At which order in the interaction does each density-matrix bound fail? Singlet phosphinocarbene (H₂PCH) with its H1–C–P–H2 dihedral at 70°, (8e, 7o)

The model geometry, chosen for the singlet, is planar Cs, with these bond lengths in Å: C–P 1.63; C–H1 1.10; P–H2 1.43; P–H3 1.40. Angles: H2–P–C 136°, H3–P–C 118°, H1–C–P 116°. Dihedral: H2–P–C–H1 0°. From there the two halves turn rigidly about C–P, until the dihedral H1–C–P–H2 is 70°. H is the Coulomb Hamiltonian of 8 electrons in the 7 active orbitals of a singlet CASSCF/def2-SVP solution, with 8 inner orbitals kept full. The orbitals listed are the canonical Hartree–Fock orbitals of this H. This finite model is defined by its integrals in double precision, and its lower bounds say nothing about the continuum.

Orbitals (main atomic weights):
1: σ(C–P, P–H2); P 3s 39%, C 2p 23%, H2 1s 18%
2: σ(C–P, P–H2); P 3p 46%, H2 1s 21%, C 2p 15%
3: π(C–P); P 3p 47%, C 2p 38%
4: mixed; C 2p 65%, P 3p 23%
5: π*(C–P); C 2p 57%, P 3p 34%
6: σ*(C–P, P–H2); C 2p 30%, P 3p 22%, P 3s 18%, non-valence 10%
7: σ*(C–P, P–H3); P 3p 31%, C 2p 19%, P 3s 9%, non-valence 22%

The determinant Φ with occupations |2222000⟩ lies at −380.0112 hartree. E is H's lowest singlet eigenvalue, in millihartree (mEh) from there, and −E will be called the correlation energy. Now let F be Φ's Fock operator and H(λ) = F + λ(H − F), with integrals again in double precision. E(λ) is its lowest singlet eigenvalue minus ⟨Φ|H(λ)|Φ⟩. How do the lower bounds on E(λ)/λ² depend on λ?

Energy bounds are rounded outwards (lower ones down, upper ones up). The gaps and percentages that follow come from the printed numbers.

⟨H⟩ is linear in the one- and two-electron density matrices (the moments), so its minimum under conditions that every state obeys is a lower bound, here certified in interval arithmetic. The minimizing moments are called the optimum. With annihilators a, occupations n = a†a and their total N, ⟨B†B⟩ ≥ 0 for any linear combination B of monomials aa (D), a†a† (Q) or a†a (G). For aaa (T1) or a†aa (T2), the three-electron terms cancel in ⟨B†B + BB†⟩ ≥ 0. The moments are spin-invariant, and obey the sum rules ⟨X(N − 8)⟩ = ⟨XS_z⟩ = 0 for X = 1 or a†a.

The orbital energies are −760, −648, −368, −313, 108, 367, 586 mEh. As λ → 0, E/λ² tends to the MP2 energy. In it, moving electrons i,j → a,b gives −c(x² + y² − xy)/Δ, with the repulsion integrals x = (i,a|j,b) and y = (i,b|j,a), the rise Δ in orbital energies, and c = 1, 2 or 4 orderings of the indices. The largest terms are:
3,3 → 5,5: (3,5|3,5) = 98, so −98²/952 = −10.1
3,4 → 5,6: (3,5|4,6) = 48 and (3,6|4,5) = −6, so −4×(48² + 6² + 48×6)/1156 = −9.1
3,4 → 5,7: (3,5|4,7) = 40 and (3,7|4,5) = 4, so −4×(40² + 4² − 40×4)/1375 = −4.2
2,3 → 5,7: (2,5|3,7) = 0 and (2,7|3,5) = −40, so −4×(0² + 40² − 0×40)/1710 = −3.7
2,4 → 6,7: (2,6|4,7) = 16 and (2,7|4,6) = −28, so −4×(16² + 28² + 16×28)/1914 = −3.1
2,3 → 5,6: (2,5|3,6) = −6 and (2,6|3,5) = 29, so −4×(6² + 29² + 6×29)/1491 = −2.8
4,4 → 6,6: (4,6|4,6) = 61, so −61²/1360 = −2.7
From unrounded integrals, all terms add up to −74.06 (uncertified).

Bounds on E/λ², from above by the numerically exact full-CI state Ψ, with each gap as a share of that correlation energy. Pauli caps each spin orbital at one electron, and – was not solved.
λ | weight of Φ | upper | D+Pauli | DQ | DG | DQG | DQG+T1 | DQG+T1+T2
1/32 | 0.99995 | −74.259 | −52093 (70050%) | −321 (332%) | −82.02 (10%) | −76.96 (3.6%) | −75.351 (1.5%) | –
1/16 | 0.99979 | −74.470 | −26589 (35604%) | −324 (335%) | −82.34 (11%) | −77.21 (3.7%) | −75.576 (1.5%) | –
1/8 | 0.9991 | −74.9326 | −13831 (18358%) | −331 (342%) | −83.05 (11%) | −77.79 (3.8%) | −76.077 (1.5%) | −74.9342 (0.0021%)
1/4 | 0.9964 | −76.0397 | −7463 (9715%) | −348 (358%) | −84.77 (11%) | −79.21 (4.2%) | −77.309 (1.7%) | −76.0496 (0.013%)
1/2 | 0.9835 | −79.2036 | −4300 (5329%) | −393 (396%) | −89.78 (13%) | −83.40 (5.3%) | −80.921 (2.2%) | −79.2664 (0.079%)
1 | 0.872 | −93.194 | −2717 (2815%) | −504 (441%) | −111.34 (19%) | −101.38 (8.8%) | −97.05 (4.1%) | −93.670 (0.51%)
2 | 0.088 | −181.773 | −1715 (843%) | −690 (280%) | −217.0 (19%) | −195.73 (7.7%) | −187.69 (3.3%) | −183.329 (0.86%)
−1/2 | 0.9872 | −72.2273 | −6096 (8340%) | −279 (286%) | −79.18 (9.6%) | −75.14 (4.0%) | −73.699 (2.0%) | −72.2742 (0.065%)
−1 | 0.948 | −72.058 | −3499 (4756%) | −256.0 (255%) | −79.84 (11%) | −76.51 (6.2%) | −74.96 (4.0%) | −72.319 (0.36%)
seconds at λ = 1 | – | – | 0.2 | 0.2 | 0.4 | 0.4 | 0.7 | 6.1

If a gap in E goes as λᵖ, then doubling λ multiplies the gap in E/λ² by 2ᵖ⁻².
conditions | λ | p
D+Pauli | 1/32 to 1/16 | 2 + log₂(26514.53/52018.741) = 1.0
DQ | 1/32 to 1/16 | 2 + log₂(249.53/246.741) = 2.0
DG | 1/32 to 1/16 | 2 + log₂(7.87/7.761) = 2.0
DQG | 1/32 to 1/16 | 2 + log₂(2.74/2.701) = 2.0
DQG+T1 | 1/32 to 1/16 | 2 + log₂(1.106/1.092) = 2.0
DQG+T1+T2 | 1/8 to 1/4 | 2 + log₂(0.0099/0.0016) = 4.6
To judge by these couplings: D+Pauli fails already at first order; DQ, DG, DQG and DQG+T1 get the second-order (MP2) term wrong; DQG+T1+T2 has an error that falls much faster than λ².

An eigenvalue is the least value of a condition's mean square over B with coefficients of norm 1. These are uncertified, like the moments below (– if above −10⁻⁵).
λ | 1/8 | 1/4 | 1/2 | 1 | 2 | −1/2 | −1
G at the DQ optimum | −0.025 | −0.10 | −0.40 | −1.2 | −1.9 | −0.22 | −0.54
T1 at the DQG optimum | −0.00004 | −0.00022 | −0.0013 | −0.0091 | −0.074 | −0.00034 | −0.0013
T2 at the DQG optimum | −0.00007 | −0.00033 | −0.0018 | −0.014 | −0.11 | −0.00055 | −0.0028

At λ = 1/4, the DQ optimum violates G, for example on orbital 7 [σ*(C–P, P–H3)]. For B = a†₇↑a₇↓, B†B = (1−n₇↑)n₇↓ = n₇↓ − n₇↑n₇↓ has the mean 0.0004 in Ψ, but −0.0016 in that optimum.

At λ = 1/4, the DQG optimum violates T1, for example on orbitals 1, 2 [σ(C–P, P–H2)], 4 [mixed] and 7 [σ*(C–P, P–H3)]. Take B₁ = a₇↑a₄↑a₁↑ and B₂ = a₇↑a₄↑a₂↑ (braces are anticommutators).
rounded mean of | Ψ | DQG
{B₁†, B₁} = n₁↑n₄↑n₇↑ + (1−n₁↑)(1−n₄↑)(1−n₇↑) = 1 − n₁↑ − n₄↑ − n₇↑ + n₁↑n₄↑ + n₁↑n₇↑ + n₄↑n₇↑ | 0.000200 | 0.000166
{B₂†, B₂} = n₂↑n₄↑n₇↑ + (1−n₂↑)(1−n₄↑)(1−n₇↑) | 0.000092 | 0.000046
{B₁†, B₂} = [n₄↑n₇↑ − (1−n₄↑)(1−n₇↑)]a†₁↑a₂↑ = −(1 − n₄↑ − n₇↑)a†₁↑a₂↑ | −0.000111 | −0.000124
In the last column the cross term's size exceeds the Cauchy–Schwarz limit √(0.000166×0.000046) = 0.000087. For B = B₁ + 2B₂, ⟨B†B + BB†⟩ = 0.000166 + 4×0.000046 − 4×0.000124 = −0.000146, against 0.000124 in Ψ.

At λ = 2, the DQ optimum violates G, for example on orbitals 2 [σ(C–P, P–H2)], 4 [mixed] and 7 [σ*(C–P, P–H3)]. Take B₁ = a†₇↑a₄↓ and B₂ = a†₇↑a₂↓.
rounded mean of | Ψ | DQ
B₁†B₁ = n₄↓(1−n₇↑) = n₄↓ − n₄↓n₇↑ | 0.561 | 0.149
B₂†B₂ = n₂↓(1−n₇↑) = n₂↓ − n₂↓n₇↑ | 0.813 | 0.033
B₁†B₂ = (1 − n₇↑)a†₄↓a₂↓ | −0.027 | −0.305
In the last column the cross term's size exceeds the Cauchy–Schwarz limit √(0.149×0.033) = 0.070. For B = B₁ + B₂, ⟨B†B⟩ = 0.149 + 0.033 − 2×0.305 = −0.428, against 1.320 in Ψ.

At λ = 2, the DQG optimum violates T1, for example on orbitals 3 [π(C–P)], 4 [mixed], 5 [π*(C–P)] and 6 [σ*(C–P, P–H2)]. Take B₁ = a₅↓a₄↑a₃↑ and B₂ = a₆↑a₅↓a₃↑.
rounded mean of | Ψ | DQG
{B₁†, B₁} = n₃↑n₄↑n₅↓ + (1−n₃↑)(1−n₄↑)(1−n₅↓) = 1 − n₃↑ − n₄↑ − n₅↓ + n₃↑n₄↑ + n₃↑n₅↓ + n₄↑n₅↓ | 0.117 | 0.115
{B₂†, B₂} = n₃↑n₅↓n₆↑ + (1−n₃↑)(1−n₅↓)(1−n₆↑) | 0.089 | 0.052
{B₁†, B₂} = −[n₃↑n₅↓ − (1−n₃↑)(1−n₅↓)]a†₄↑a₆↑ = (1 − n₃↑ − n₅↓)a†₄↑a₆↑ | 0.064 | 0.085
In the last column the cross term's size exceeds the Cauchy–Schwarz limit √(0.115×0.052) = 0.077. For B = 2B₁ − 3B₂, ⟨B†B + BB†⟩ = 4×0.115 + 9×0.052 − 12×0.085 = −0.092, against 0.501 in Ψ.

At λ = −1, the DG optimum violates Q, for example on orbitals 1 [σ(C–P, P–H2)], 3 [π(C–P)], 5 [π*(C–P)] and 6 [σ*(C–P, P–H2)]. Take B₁ = a†₆↑a†₆↓, B₂ = a†₅↑a†₅↓, B₃ = a†₃↑a†₃↓ and B₄ = a†₁↑a†₁↓.
rounded mean of | Ψ | DG
B₁†B₁ = (1−n₆↑)(1−n₆↓) = 1 − n₆↑ − n₆↓ + n₆↑n₆↓ | 0.9735 | 0.9724
B₂†B₂ = (1−n₅↑)(1−n₅↓) = 1 − n₅↑ − n₅↓ + n₅↑n₅↓ | 0.9609 | 0.9599
B₃†B₃ = (1−n₃↑)(1−n₃↓) = 1 − n₃↑ − n₃↓ + n₃↑n₃↓ | 0.0103 | 0.0115
B₄†B₄ = (1−n₁↑)(1−n₁↓) = 1 − n₁↑ − n₁↓ + n₁↑n₁↓ | 0.0010 | 0.0023
B₁†B₂ = a₆↓a₆↑a†₅↑a†₅↓ = a†₅↑a†₅↓a₆↓a₆↑ | 0.0027 | 0.0058
B₁†B₃ = a₆↓a₆↑a†₃↑a†₃↓ = a†₃↑a†₃↓a₆↓a₆↑ | 0.0232 | 0.0308
B₁†B₄ = a₆↓a₆↑a†₁↑a†₁↓ = a†₁↑a†₁↓a₆↓a₆↑ | 0.0239 | 0.0442
B₂†B₃ = a₅↓a₅↑a†₃↑a†₃↓ = a†₃↑a†₃↓a₅↓a₅↑ | 0.0867 | 0.0987
B₂†B₄ = a₅↓a₅↑a†₁↑a†₁↓ = a†₁↑a†₁↓a₅↓a₅↑ | 0.0137 | 0.0265
B₃†B₄ = a₃↓a₃↑a†₁↑a†₁↓ = a†₁↑a†₁↓a₃↓a₃↑ | 0.0018 | 0.0009
For B = B₁ + B₂ − 8B₃ − 9B₄, the last column gives ⟨B†B⟩ = 0.9724 + 0.9599 + 64×0.0115 + 81×0.0023 + 2×0.0058 − 16×0.0308 − 18×0.0442 − 16×0.0987 − 18×0.0265 + 144×0.0009 = −0.3488, against 0.5040 in Ψ.

The DQ gap is 23 times the DG gap with repulsion (λ = 1), and 24 times it with attraction (λ = −1).